Certifying the spin gap of [6]radialene in the Hubbard model

The molecule is C₁₂H₁₂, with the SMILES C=C1C(=C)C(=C)C(=C)C(=C)C1=C. Its 12 carbons, numbered in that order, have one π orbital each, and the 12 bonds are 1–2–3–4, 5–6, 7–8, 9–10, 11–12, 2–11, 3–5, 5–7, 7–9 and 9–11. The Hamiltonian is H = −t Σ hᵢⱼ + U Σ nᵢ↑nᵢ↓, where hᵢⱼ = Σσ (c†ᵢσ cⱼσ + h.c.) hops along a bond. Here t = 1 and U = 2, so energies are in units of t.

For 12 π electrons in this finite lattice model, E(S) is the lowest energy with total spin S. Which spin lies lowest, and by how much?

Bounds are rounded outwards (lower ones down, upper ones up). Gaps and percentages come from the rounded numbers.

The Hückel levels are ±2.414, ±1.618 (twice), ±0.618 (twice) and ±0.414, so 12 free electrons close a shell below a gap of 0.828. Atom by atom, the frontier orbitals are (0.38, 0.16, −0.16, −0.38, 0.16, 0.38, −0.16, −0.38, 0.16, 0.38, −0.16, −0.38) at −0.414 and (0.38, −0.16, −0.16, 0.38, −0.16, 0.38, −0.16, 0.38, −0.16, 0.38, −0.16, 0.38) at 0.414. Atoms 1, 3, 6, 7, 10 and 11 form one sublattice, against six in the other, so Lieb's theorem gives S = 0, but not the size of the gap. The table has the first four of the seven possible spins.

S | multiplets | free electrons | E(S) ≤ (Lanczos vector)
0 | 226,512 | −14.60 | −9.710
1 | 382,239 | −13.77 | −9.156
2 | 196,625 | −12.54 | −8.493
3 | 44,044 | −11.30 | −7.758

The trial states suggest Δ = E(1) − E(0) ≈ 0.554, but a positive lower bound on Δ needs a lower bound on E(1) above −9.710. We minimize ⟨H⟩ over moments for which ⟨A†B⟩ is a positive semidefinite matrix, and verify the dual solution in interval arithmetic. The sector enters as ⟨A†Z⟩ = 0 for Z = Σnᵢ − 12 and the total Sᶻ − S and S⁺, which annihilate a multiplet's top state. Moments are averaged over particle–hole conjugation and the 12 permutations of the atoms that preserve H. Rung 0 draws A and B from 1, cᵢσ, nᵢ, nᵢ↑nᵢ↓, cᵢ↑cᵢ↓ and the spins Sᵢ, and each later rung adds a family, all together with adjoints, spin-rotated images and i ↔ j.

rung | added | moments | seconds | E(0) ≥ | E(1) ≥ | Δ ≥ | Δ ≤
0 | – | 48 and 78 | 0.3 | −14.602 | −13.773 | −4.063 | 5.446
1 | nᵢ↓cᵢ↑ on the 12 atoms | 60 and 102 | 0.3 | −10.184 | −9.844 | −0.134 | 1.028
2 | Sᶻᵢcⱼ↑ + S⁻ᵢcⱼ↓ on the 12 bonds | 96 and 177 | 0.6 | −9.890 | −9.457 | 0.253 | 0.734
3 | Sᶻᵢcₖ↑ + S⁻ᵢcₖ↓ on the 18 pairs i, k two bonds apart | 187 and 363 | 1.7 | −9.803 | −9.405 | 0.305 | 0.647
4 | nᵢcⱼ↑ on the 12 bonds | 262 and 522 | 4.1 | −9.797 | −9.372 | 0.338 | 0.641
5 | c†ⱼ↓cᵢ↑cᵢ↓ on the 12 bonds | 354 and 715 | 6.7 | −9.774 | −9.326 | 0.384 | 0.618
6 | c†c and cc on all 66 pairs (the D, Q and G conditions) | 597 and 1342 | 23 | −9.764 | −9.262 | 0.448 | 0.608
7 | the spin-½ parts of c†cc, one factor per atom, on the 18 connected triples | 1097 and 2400 | 131 | −9.744 | −9.240 | 0.470 | 0.588

Rung 2 is the first to prove Δ > 0, and the last bracket is 21% as wide as the expected gap. For the other spins, rung 1 without the condition on S⁺ gives E(S) ≥ −9.120 for all S ≥ 2. So the ground state is a singlet, and these bounds put every other spin at least 0.470 higher. The differences of each rung's two lower bounds, 0.340, 0.433, 0.398, 0.425, 0.448, 0.502 and 0.504 from rung 1 on, are only estimates. At rung 6, a rotation-invariant mixture with only ⟨S²⟩ ≥ 2 has 597 moments and gives E(1) ≥ −9.652, a loss of 0.390. Keeping Sᶻ = 1 but dropping the condition on S⁺ gives −9.263, a loss of 0.001.

Some uncertified moments at rung 7, beside the symmetry-averaged trial states', are:

moment | S = 0, optimum | S = 0, trial | S = 1, optimum | S = 1, trial
⟨Sᶻ₁⟩ | 0.000 | 0.000 | 0.151 | 0.152
⟨Sᶻ₂⟩ | 0.000 | 0.000 | 0.016 | 0.015
⟨h₁₂⟩ | 1.496 | 1.520 | 1.252 | 1.269
⟨h₂₃⟩ | 0.759 | 0.739 | 0.864 | 0.854
electrons per orbital at −0.618 | 1.854 | 1.860 | 1.718 | 1.712
electrons per orbital at −0.414 | 1.779 | 1.816 | 1.243 | 1.284
electrons per orbital at 0.414 | 0.221 | 0.184 | 0.757 | 0.716
electrons per orbital at 0.618 | 0.146 | 0.140 | 0.282 | 0.288

For other values of U the first rungs give these lower bounds on Δ.

U | E(0) ≤ | E(1) ≤ | difference | rung 1 | rung 2 | rung 3 | rung 4 | rung 5 | rung 6 | rung 7
1 | −11.884 | −11.189 | 0.695 | 0.356 | 0.532 | 0.554 | 0.582 | 0.617 | 0.666 | 0.671
4 | −6.712 | −6.349 | 0.363 | −0.728 | −0.108 | 0.042 | 0.067 | 0.107 | 0.140 | 0.198
8 | −3.859 | −3.655 | 0.204 | −0.928 | −0.272 | −0.053 | −0.039 | −0.017 | −0.008 | 0.046
16 | −2.011 | −1.905 | 0.106 | −0.665 | −0.195 | −0.026 | −0.020 | −0.011 | −0.010 | 0.014